A sum of squares for the XY model on an infinite two-leg ladder

Each site has a spin ½ with Pauli matrices X, Y, Z, and a string is a product of these. H is the sum of h over all shifts of the site numbers by multiples of 2. Enclose the ground-state energy per cell, e₀, for
  (a) h = −2X₁X₂ − X₁X₃ − X₂X₄ − Y₁Y₂ − Y₁Y₃ − Y₂Y₄
  (b) h = 4X₁X₂ + 2X₁X₃ + 2X₂X₄ + 3Y₁Y₂ + 2Y₁Y₃ + 2Y₂Y₄

Bounds are rounded outwards (lower ones down, upper ones up). Unless stated otherwise, percentages come from the rounded numbers as printed.

(a) Giving each term its own lowest eigenvalue, e₀ ≥ −7. The aim is to write the energy as a constant plus squares A†A, whose means cannot be negative. H is unchanged by shifts. Average the ground state over them, and write ≃ between operators that then have equal means. In A†A, two strings with real coefficients leave a cross term only if they commute, and a relative factor i reverses that. Take
  A₁ = 4X₁X₂ − X₁X₃ − 2X₂X₄ − Y₁Y₂ + iY₂X₃Z₄ − 2iX₁Z₂Y₄
    A₁†A₁ = 27 − 8X₂X₃ − 16X₁X₄ + 8Z₁Z₂ − 8X₁Z₂X₃Z₄ − 16Y₂Y₄
  A₂ = 9 − 2X₁X₃ − X₂X₄ − 4X₃X₄ − 2Y₃Y₄ − 2Y₃Y₅ − Y₄Y₆ + iX₁Z₂Y₄
    A₂†A₂ = 112 − 36X₁X₃ − 18X₂X₄ − 72X₃X₄ − 36Y₃Y₄ − 36Y₃Y₅ − 18Y₄Y₆ + 4X₁X₂X₃X₄ + 16X₁X₄ + 4X₁X₃Y₄Y₆ + 8X₂X₃ + 4X₂Y₃X₄Y₅ − 16Z₃Z₄ + 8X₁Z₂X₃Z₄ + 8Y₄Y₅ + 4Y₃Y₆ + 4Y₃Y₄Y₅Y₆ ≃ 112 − 36X₁X₃ − 18X₂X₄ − 72X₁X₂ − 36Y₁Y₂ − 36Y₁Y₃ − 18Y₂Y₄ + 4X₁X₂X₃X₄ + 16X₁X₄ + 4X₁X₃Y₄Y₆ + 8X₂X₃ + 4X₂Y₃X₄Y₅ − 16Z₁Z₂ + 8X₁Z₂X₃Z₄ + 8Y₂Y₃ + 4Y₁Y₄ + 4Y₁Y₂Y₃Y₄
  A₃ = Y₁Y₃ + 2Y₂Y₄ + 2X₃X₄ − 5Y₃Y₄ − 4iX₂Y₃Z₄
    A₃†A₃ = 50 + 4Y₁Y₂Y₃Y₄ − 10Y₁Y₄ − 20Y₂Y₃ + 20Z₃Z₄ − 40X₂X₄ ≃ 50 + 4Y₁Y₂Y₃Y₄ − 10Y₁Y₄ − 20Y₂Y₃ + 20Z₁Z₂ − 40X₂X₄
  A₄ = Z₃X₄Y₅ − X₃Z₄Y₆ + iX₂X₃ − iX₁X₄
    A₄†A₄ = 4 − 2Y₃Y₄Y₅Y₆ − 2X₂Y₃X₄Y₅ − 2X₁X₃Y₄Y₆ − 2X₁X₂X₃X₄ ≃ 4 − 2Y₁Y₂Y₃Y₄ − 2X₂Y₃X₄Y₅ − 2X₁X₃Y₄Y₆ − 2X₁X₂X₃X₄
Let W = 5A₁†A₁ + 5A₂†A₂ + 2A₃†A₃ + 10A₄†A₄, and compare it with the energy term by term:
operator | coefficient in W | in 180h
X₁X₂ | 5·(−72) = −360 | −360
X₁X₃ | 5·(−36) = −180 | −180
X₂X₄ | 5·(−18) + 2·(−40) = −170 | −180
Y₁Y₂ | 5·(−36) = −180 | −180
Y₁Y₃ | 5·(−36) = −180 | −180
Y₂Y₄ | 5·(−16) + 5·(−18) = −170 | −180
X₂X₃ | 5·(−8) + 5·8 = 0 | 0
X₁X₄ | 5·(−16) + 5·16 = 0 | 0
Z₁Z₂ | 5·8 + 5·(−16) + 2·20 = 0 | 0
X₁Z₂X₃Z₄ | 5·(−8) + 5·8 = 0 | 0
X₁X₂X₃X₄ | 5·4 + 10·(−2) = 0 | 0
X₁X₃Y₄Y₆ | 5·4 + 10·(−2) = 0 | 0
X₂Y₃X₄Y₅ | 5·4 + 10·(−2) = 0 | 0
Y₂Y₃ | 5·8 + 2·(−20) = 0 | 0
Y₁Y₄ | 5·4 + 2·(−10) = 0 | 0
Y₁Y₂Y₃Y₄ | 5·4 + 2·4 + 10·(−2) = 8 | 0
1 | 5·27 + 5·112 + 2·50 + 10·4 = 835 | 0
So 180h ≃ W − 835 − 10X₂X₄ − 10Y₂Y₄ − 8Y₁Y₂Y₃Y₄. As ⟨W⟩ ≥ 0 and no string's mean exceeds 1 in size, e₀ ≥ (−835 − 10 − 10 − 8)/180 = −863/180 ≥ −4.7945.

For an upper bound, take the state (unnormalized, with Z = 1 on ↑), repeated every two sites:
  3|↑↑⟩ − 4|↑↓⟩ − 4|↓↑⟩ + 3|↓↓⟩ on sites 1 and 2, with ⟨X₁⟩ = ⟨X₂⟩ = −24/25, ⟨Y₁⟩ = ⟨Y₂⟩ = 0, ⟨X₁X₂⟩ = 1, ⟨Y₁Y₂⟩ = 7/25
A term's mean is the product of its parts' means in the blocks. This gives ⟨h⟩ = −2 − (−24/25)·(−24/25) − (−24/25)·(−24/25) − 7/25 = −4.1232.

Hence −4.7945 ≤ e₀ ≤ −4.1232, a gap of 16% of the trial energy's depth below the spectrum's mean (at 0). A ring of 12 sites gives −4.349 (uncertified). Of the unrounded lower bound's slack in that ring, in shares rounded to add up, the squares in turn hold 18%, 34%, 17%, 12%, and the leftover terms 19%.

(b) Term by term, e₀ ≥ −15. Average as before. Take
  A₁ = 6 + 5X₁X₃ + 4Y₃Y₅ − 4iY₂X₃Z₄ + 2iX₁Z₂Y₄ + 2iY₃Z₄X₆
    A₁†A₁ = 101 + 60X₁X₃ + 48Y₃Y₅ − 20X₁Z₃Z₄X₆ − 32Y₂Z₃Z₄Y₅ − 16X₁X₂X₃X₄ ≃ 101 + 60X₁X₃ + 48Y₁Y₃ − 20X₁Z₃Z₄X₆ − 32Y₂Z₃Z₄Y₅ − 16X₁X₂X₃X₄
  A₂ = 12 + 2X₃X₅ + 5X₄X₆ + 9Y₃Y₄ − 2iX₁Z₃Y₄
    A₂†A₂ = 258 + 48X₃X₅ + 120X₄X₆ + 216Y₃Y₄ + 20X₃X₄X₅X₆ − 8X₁Y₃Y₄X₅ + 20X₁Z₃Z₄X₆ + 36X₁X₃ ≃ 258 + 84X₁X₃ + 120X₂X₄ + 216Y₁Y₂ + 20X₁X₂X₃X₄ − 8X₁Y₃Y₄X₅ + 20X₁Z₃Z₄X₆
  A₃ = 4Y₂Y₄ − 2Y₄Y₆ − 2iZ₁X₂Y₃ − 3iY₂Z₄X₆
    A₃†A₃ = 33 − 16Y₂Y₆ − 16Z₁Z₂Y₃Y₄ + 24X₄X₆ ≃ 33 − 16Y₂Y₆ − 16Z₁Z₂Y₃Y₄ + 24X₂X₄
  A₄ = 6X₃ + 6X₄ + 2iY₂Z₄ + 2iZ₃Y₅ + iZ₄Y₆
    A₄†A₄ = 81 + 72X₃X₄ + 24Y₃Y₅ + 24Y₂Y₄ + 12Y₄Y₆ + 8Y₂Z₃Z₄Y₅ + 4Y₂Y₆ + 4Z₃Z₄Y₅Y₆ ≃ 81 + 72X₁X₂ + 24Y₁Y₃ + 36Y₂Y₄ + 8Y₂Z₃Z₄Y₅ + 4Y₂Y₆ + 4Z₁Z₂Y₃Y₄
Let W = A₁†A₁ + A₂†A₂ + A₃†A₃ + 4A₄†A₄:
operator | in W | in 72h
X₁X₂ | 4·72 = 288 | 288
X₁X₃ | 60 + 84 = 144 | 144
X₂X₄ | 120 + 24 = 144 | 144
Y₁Y₂ | 216 | 216
Y₁Y₃ | 48 + 4·24 = 144 | 144
Y₂Y₄ | 4·36 = 144 | 144
X₁Z₃Z₄X₆ | −20 + 20 = 0 | 0
Y₂Z₃Z₄Y₅ | −32 + 4·8 = 0 | 0
X₁X₂X₃X₄ | −16 + 20 = 4 | 0
X₁Y₃Y₄X₅ | −8 | 0
Y₂Y₆ | −16 + 4·4 = 0 | 0
Z₁Z₂Y₃Y₄ | −16 + 4·4 = 0 | 0
1 | 101 + 258 + 33 + 4·81 = 716 | 0
So 72h ≃ W − 716 − 4X₁X₂X₃X₄ + 8X₁Y₃Y₄X₅. Thus e₀ ≥ (−716 − 4 − 8)/72 = −91/9 ≥ −10.1112.

For an upper bound, take these blocks side by side, repeated every four sites:
  2|↑↑⟩ + 3|↑↓⟩ − 3|↓↑⟩ − 2|↓↓⟩ on sites 1 and 2, with ⟨X₁⟩ = −12/13, ⟨Y₁⟩ = ⟨Y₂⟩ = 0, ⟨X₂⟩ = 12/13, ⟨X₁X₂⟩ = −1, ⟨Y₁Y₂⟩ = −5/13
  2|↑↑⟩ − 3|↑↓⟩ + 3|↓↑⟩ − 2|↓↓⟩ on sites 3 and 4, with ⟨X₃⟩ = 12/13, ⟨Y₃⟩ = ⟨Y₄⟩ = 0, ⟨X₄⟩ = −12/13, ⟨X₃X₄⟩ = −1, ⟨Y₃Y₄⟩ = −5/13
The terms of h and of its shift by 2 give e₀ ≤ [4·(−1) + 2·(−12/13)·(12/13) + 2·(12/13)·(−12/13) + 3·(−5/13) + 4·(−1) + 2·(12/13)·(−12/13) + 2·(−12/13)·(12/13) + 3·(−5/13)]/2 = −1447/169 ≤ −8.5621.

Hence −10.1112 ≤ e₀ ≤ −8.5621, a gap of 18% of the trial energy's depth below the spectrum's mean (at 0). A ring of 12 sites gives −9.201. The squares hold 40%, 26%, 12%, 11%, and the leftover terms 11%.